Three-index conditions on a few orbitals: bromophosphaethyne (BrCP), (12e, 10o)

The model geometry is linear, with these bond lengths in Å: C–P 1.55; C–Br 1.78. H is the Coulomb Hamiltonian of 12 electrons in the 10 natural orbitals of a ¹A₁ CASSCF/cc-pVDZ solution, with 22 inner orbitals (13 a₁, 1 a₂, 4 b₁, 4 b₂) kept full. This finite model is defined by its integrals in double precision, and its lower bounds say nothing about the continuum.

Orbitals (C2v labels; main atomic weights):
1 (b₁), 2 (b₂): Br 4pπ
3 (a₁): σ(C–P); P 3p 46%, C 2s 33%
4 (a₁): σ(C–Br); Br 4p 53%, C 2p 27%
5 (b₁), 6 (b₂): π(C–P); P 3p 50%, C 2p 49%
7 (b₁), 8 (b₂): π*(C–P); P 3p 48%, C 2p 47%
9 (a₁): σ*(C–Br); Br 4p 38%, C 2s 34%
10 (a₁): σ*(C–P); P 3p 35%, C 2p 32%

The determinant Φ with occupations |2222220000⟩ lies at −2950.9212 hartree. E is H's lowest singlet eigenvalue, in millihartree (mEh) from there, and −E will be called the correlation energy. On which orbitals must T1 and T2′ be imposed to mend the DQG lower bound?

Energy bounds are rounded outwards (lower ones down, upper ones up). The gaps and percentages that follow come from the printed numbers.

⟨H⟩ is linear in the one- and two-electron density matrices (the moments), so its minimum under conditions that every state obeys is a lower bound, here certified in interval arithmetic. The minimizing moments are called the optimum. With annihilators a, occupations n = a†a and their total N, ⟨B†B⟩ ≥ 0 for any linear combination B of monomials aa (D), a†a† (Q) or a†a (G). For aaa (T1) or a†aa (T2), the three-electron terms cancel in ⟨B†B + BB†⟩ ≥ 0. T2′ is ⟨B†B + CC†⟩ ≥ 0, where C is of type a†aa and B adds single annihilators to it. The moments are spin-invariant, and obey the sum rules ⟨X(N − 12)⟩ = ⟨XS_z⟩ = 0 for X = 1 or a†a.

Full CI (3,588 ¹A₁ functions) gives a state Ψ with the leading weights |2222220000⟩ 0.898, |2222111100⟩ 0.020, |2222022000⟩ 0.018, |2222200200⟩ 0.018, |2220220020⟩ 0.0058, |2212121001⟩ 0.0042 and occupations 1.996, 1.996, 1.974, 1.969, 1.924, 1.924, 0.079, 0.079, 0.035, 0.021. Ψ proves E ≤ −135.306 and is numerically exact, so a lower bound's gap to that is its own slack. DQG gives E ≥ −152.25 in 0.7 s, a gap of 16.944 mEh, or 13% of the correlation energy.

Restricted to k orbitals, T1 and T2′ are matrices with one row for each operator, or k(2k² − k + 1) spin-adapted rows. The DQG optimum, with (uncertified) occupations 1.994, 1.994, 1.968, 1.963, 1.912, 1.912, 0.094, 0.094, 0.042, 0.028, violates them by over 10⁻⁵ on 1 of the 45 pairs, 31 of the 120 triples and 113 of the 210 quadruples of orbitals. An eigenvalue is the least value of a condition's mean square over B with coefficients of norm 1. Each line below adds the conditions on one of the most violated sets to DQG, or on all sets of a size at once, as separate matrices.
orbitals | rows | lowest eigenvalue | E ≥ | DQG gap closed
{9,10} | 14 | −0.00045 | −152.25 | 0%
{3,9,10} | 48 | −0.0039 | −152.05 | 1.2%
{3,5,8} | 48 | −0.0029 | −152.21 | 0.2%
{3,6,7} | 48 | −0.0029 | −152.21 | 0.2%
{3,4,9,10} | 116 | −0.0077 | −149.82 | 14%
{3,4,5,8} | 116 | −0.0046 | −152.13 | 0.7%
{3,4,6,7} | 116 | −0.0046 | −152.13 | 0.7%
{3,5,9,10} | 116 | −0.0043 | −152.02 | 1.4%
all pairs | 630 | – | −152.25 | 0%
all triples | 5760 | – | −151.67 | 3.4%

Now grow the best of those quadruples, 3 [σ(C–P)], 4 [σ(C–Br)], 9 [σ*(C–Br)] and 10 [σ*(C–P)], by adding each time the orbital that exposes the lowest eigenvalue. The DQG optimum violates T1 on the set. Take B₁ = a₁₀↑a₉↑a₄↑ and B₂ = a₁₀↑a₉↑a₃↑ (braces are anticommutators).
rounded mean of | Ψ | DQG
{B₁†, B₁} = n₄↑n₉↑n₁₀↑ + (1−n₄↑)(1−n₉↑)(1−n₁₀↑) = 1 − n₄↑ − n₉↑ − n₁₀↑ + n₄↑n₉↑ + n₄↑n₁₀↑ + n₉↑n₁₀↑ | 0.0016 | 0.0022
{B₂†, B₂} = n₃↑n₉↑n₁₀↑ + (1−n₃↑)(1−n₉↑)(1−n₁₀↑) | 0.0024 | 0.0017
{B₁†, B₂} = [n₉↑n₁₀↑ − (1−n₉↑)(1−n₁₀↑)]a†₄↑a₃↑ = −(1 − n₉↑ − n₁₀↑)a†₄↑a₃↑ | 0.0015 | 0.0039
In the last column the cross term's size exceeds the Cauchy–Schwarz limit √(0.0022×0.0017) = 0.0019. For B = B₁ − B₂, ⟨B†B + BB†⟩ = 0.0022 + 0.0017 − 2×0.0039 = −0.0039, against 0.0010 in Ψ.
The DQG optimum violates T2′ on the set. Take B₁ = a†₄↓a₁₀↑a₉↑, B₂ = a†₉↓a₁₀↑a₄↑ and B₃ = a†₉↓a₁₀↑a₃↑.
rounded mean of | Ψ | DQG
{B₁†, B₁} = (1−n₄↓)n₉↑n₁₀↑ + n₄↓(1−n₉↑)(1−n₁₀↑) = n₄↓ − n₄↓n₉↑ − n₄↓n₁₀↑ + n₉↑n₁₀↑ | 0.9671 | 0.9696
{B₂†, B₂} = n₄↑(1−n₉↓)n₁₀↑ + (1−n₄↑)n₉↓(1−n₁₀↑) | 0.0143 | 0.0135
{B₃†, B₃} = n₃↑(1−n₉↓)n₁₀↑ + (1−n₃↑)n₉↓(1−n₁₀↑) | 0.0033 | 0.0022
{B₁†, B₂} = −[n₁₀↑ + (1−n₁₀↑)]a†₉↑a†₉↓a₄↓a₄↑ = −a†₉↑a†₉↓a₄↓a₄↑ | 0.0792 | 0.0838
{B₁†, B₃} = −[n₁₀↑ + (1−n₁₀↑)]a†₉↑a†₉↓a₄↓a₃↑ = −a†₉↑a†₉↓a₄↓a₃↑ | −0.0004 | −0.0151
{B₂†, B₃} = [(1−n₉↓)n₁₀↑ − n₉↓(1−n₁₀↑)]a†₄↑a₃↑ = −(n₉↓ − n₁₀↑)a†₄↑a₃↑ | 0.0034 | 0.0045
For B = B₁ − 7B₂ + 10B₃, the last column gives ⟨B†B + BB†⟩ = 0.9696 + 49×0.0135 + 100×0.0022 − 14×0.0838 − 20×0.0151 − 140×0.0045 = −0.2541, against 0.4050 in Ψ. With 116 rows on {3,4,9,10} (0.8 s), E ≥ −149.82: 14% of the DQG gap is closed.

Adding orbital 1, 2, 5, 6, 7 or 8 would expose an eigenvalue of −0.0012, −0.0012, −0.0021, −0.0021, −0.0021 or −0.0021, so 5 [π(C–P)] is next. The previous optimum violates T1 on the enlarged set. Take B₁ = a₉↑a₅↓a₃↑, B₂ = a₁₀↑a₅↑a₃↓, B₃ = a₁₀↑a₅↓a₄↑ and B₄ = a₁₀↑a₅↓a₃↑, with {B₁†, B₂} = 0.
rounded mean of | Ψ | optimum
{B₁†, B₁} = n₃↑n₅↓n₉↑ + (1−n₃↑)(1−n₅↓)(1−n₉↑) = 1 − n₃↑ − n₅↓ − n₉↑ + n₃↑n₅↓ + n₃↑n₉↑ + n₅↓n₉↑ | 0.014992 | 0.013540
{B₂†, B₂} = n₃↓n₅↑n₁₀↑ + (1−n₃↓)(1−n₅↑)(1−n₁₀↑) | 0.009936 | 0.011236
{B₃†, B₃} = n₄↑n₅↓n₁₀↑ + (1−n₄↑)(1−n₅↓)(1−n₁₀↑) | 0.007126 | 0.009648
{B₄†, B₄} = n₃↑n₅↓n₁₀↑ + (1−n₃↑)(1−n₅↓)(1−n₁₀↑) | 0.004716 | 0.005139
{B₁†, B₃} = [n₅↓ + (1−n₅↓)]a†₃↑a†₉↑a₁₀↑a₄↑ = a†₃↑a†₉↑a₁₀↑a₄↑ | −0.004716 | −0.004936
{B₁†, B₄} = [n₃↑n₅↓ − (1−n₃↑)(1−n₅↓)]a†₉↑a₁₀↑ = −(1 − n₃↑ − n₅↓)a†₉↑a₁₀↑ | −0.005277 | −0.006916
{B₂†, B₃} = [n₁₀↑ + (1−n₁₀↑)]a†₃↓a†₅↑a₅↓a₄↑ = a†₃↓a†₅↑a₅↓a₄↑ | −0.000768 | −0.000946
{B₂†, B₄} = [n₁₀↑ + (1−n₁₀↑)]a†₃↓a†₅↑a₅↓a₃↑ = a†₃↓a†₅↑a₅↓a₃↑ | −0.002478 | −0.002838
{B₃†, B₄} = [n₅↓n₁₀↑ − (1−n₅↓)(1−n₁₀↑)]a†₄↑a₃↑ = −(1 − n₅↓ − n₁₀↑)a†₄↑a₃↑ | 0.003659 | 0.005511
For B = 3B₁ + 2B₂ − 3B₃ + 8B₄, the last column gives ⟨B†B + BB†⟩ = 9×0.013540 + 4×0.011236 + 9×0.009648 + 64×0.005139 + 18×0.004936 − 48×0.006916 + 12×0.000946 − 32×0.002838 − 48×0.005511 = −0.004580, against 0.126510 in Ψ.
The previous optimum violates T2′ on the enlarged set. Take B₁ = a†₅↓a₁₀↑a₄↑ and B₂ = a†₅↓a₉↑a₄↑.
rounded mean of | Ψ | optimum
{B₁†, B₁} = n₄↑(1−n₅↓)n₁₀↑ + (1−n₄↑)n₅↓(1−n₁₀↑) = n₅↓ − n₄↑n₅↓ + n₄↑n₁₀↑ − n₅↓n₁₀↑ | 0.0131 | 0.0119
{B₂†, B₂} = n₄↑(1−n₅↓)n₉↑ + (1−n₄↑)n₅↓(1−n₉↑) | 0.0047 | 0.0033
{B₁†, B₂} = [n₄↑(1−n₅↓) − (1−n₄↑)n₅↓]a†₁₀↑a₉↑ = (n₄↑ − n₅↓)a†₁₀↑a₉↑ | 0.0059 | 0.0070
In the last column the cross term's size exceeds the Cauchy–Schwarz limit √(0.0119×0.0033) = 0.0063. For B = B₁ − 2B₂, ⟨B†B + BB†⟩ = 0.0119 + 4×0.0033 − 4×0.0070 = −0.0029, against 0.0083 in Ψ. With 230 rows on {3,4,5,9,10} (1 s), E ≥ −149.51: 16% of the DQG gap is closed.

Adding orbital 1, 2, 6, 7 or 8 would expose an eigenvalue of −0.0013, −0.0013, −0.0035, −0.0079 or −0.0045, so 7 [π*(C–P)] is next. The previous optimum violates T1 on the enlarged set. Take B₁ = a₁₀↑a₉↑a₅↑ and B₂ = a₁₀↑a₇↑a₃↑.
rounded mean of | Ψ | optimum
{B₁†, B₁} = n₅↑n₉↑n₁₀↑ + (1−n₅↑)(1−n₉↑)(1−n₁₀↑) = 1 − n₅↑ − n₉↑ − n₁₀↑ + n₅↑n₉↑ + n₅↑n₁₀↑ + n₉↑n₁₀↑ | 0.0344 | 0.0387
{B₂†, B₂} = n₃↑n₇↑n₁₀↑ + (1−n₃↑)(1−n₇↑)(1−n₁₀↑) | 0.0043 | 0.0024
{B₁†, B₂} = [n₁₀↑ + (1−n₁₀↑)]a†₅↑a†₉↑a₇↑a₃↑ = a†₅↑a†₉↑a₇↑a₃↑ | 0.0092 | 0.0110
In the last column the cross term's size exceeds the Cauchy–Schwarz limit √(0.0387×0.0024) = 0.0096. For B = B₁ − 3B₂, ⟨B†B + BB†⟩ = 0.0387 + 9×0.0024 − 6×0.0110 = −0.0057, against 0.0179 in Ψ.
The previous optimum violates T2′ on the enlarged set. Take B₁ = a†₅↑a₄↑a₃↑, B₂ = a†₇↑a₉↑a₃↑ and B₃ = a†₇↑a₉↑a₄↑.
rounded mean of | Ψ | optimum
{B₁†, B₁} = n₃↑n₄↑(1−n₅↑) + (1−n₃↑)(1−n₄↑)n₅↑ = n₅↑ + n₃↑n₄↑ − n₃↑n₅↑ − n₄↑n₅↑ | 0.03603 | 0.03678
{B₂†, B₂} = n₃↑(1−n₇↑)n₉↑ + (1−n₃↑)n₇↑(1−n₉↑) | 0.01510 | 0.01377
{B₃†, B₃} = n₄↑(1−n₇↑)n₉↑ + (1−n₄↑)n₇↑(1−n₉↑) | 0.00672 | 0.00425
{B₁†, B₂} = [n₃↑ + (1−n₃↑)]a†₄↑a†₇↑a₉↑a₅↑ = a†₄↑a†₇↑a₉↑a₅↑ | 0.00945 | 0.01064
{B₁†, B₃} = −[n₄↑ + (1−n₄↑)]a†₃↑a†₇↑a₉↑a₅↑ = −a†₃↑a†₇↑a₉↑a₅↑ | −0.00924 | −0.01102
{B₂†, B₃} = [(1−n₇↑)n₉↑ − n₇↑(1−n₉↑)]a†₃↑a₄↑ = −(n₇↑ − n₉↑)a†₃↑a₄↑ | −0.00129 | 0.00073
For B = B₁ − B₂ + 3B₃, the last column gives ⟨B†B + BB†⟩ = 0.03678 + 0.01377 + 9×0.00425 − 2×0.01064 − 6×0.01102 − 6×0.00073 = −0.00298, against 0.04501 in Ψ. With 402 rows on {3,4,5,7,9,10} (1.4 s), E ≥ −146.79: 32% of the DQG gap is closed.

Adding orbital 1, 2, 6 or 8 would expose an eigenvalue of −0.0028, −0.0012, −0.0038 or −0.0030, so 6 [π(C–P)] is next. With 644 rows on {3,4,5,6,7,9,10} (1.8 s), E ≥ −145.04: 43% of the DQG gap is closed.

Adding orbital 1, 2 or 8 would expose an eigenvalue of −0.0029, −0.0018 or −0.0078, so 8 [π*(C–P)] is next. With 968 rows on {3,4,5,6,7,8,9,10} (2.7 s), E ≥ −140.91: 67% of the DQG gap is closed.

Adding orbital 1 or 2 would expose an eigenvalue of −0.0037 or −0.0037, so 1 [Br 4pπ] is next. With 1,386 rows on {1,3,4,5,6,7,8,9,10} (5.1 s), E ≥ −139.33: 76% of the DQG gap is closed.

Orbital 2 [Br 4pπ] comes last. With 1,910 rows on {1,2,3,4,5,6,7,8,9,10} (8.6 s), E ≥ −136.473: 93% of the DQG gap is closed, and 1.167 mEh (0.86% of the correlation energy) is left.

So 8 of the 10 orbitals, with 51% of the rows, bring 72% of what all 10 gain.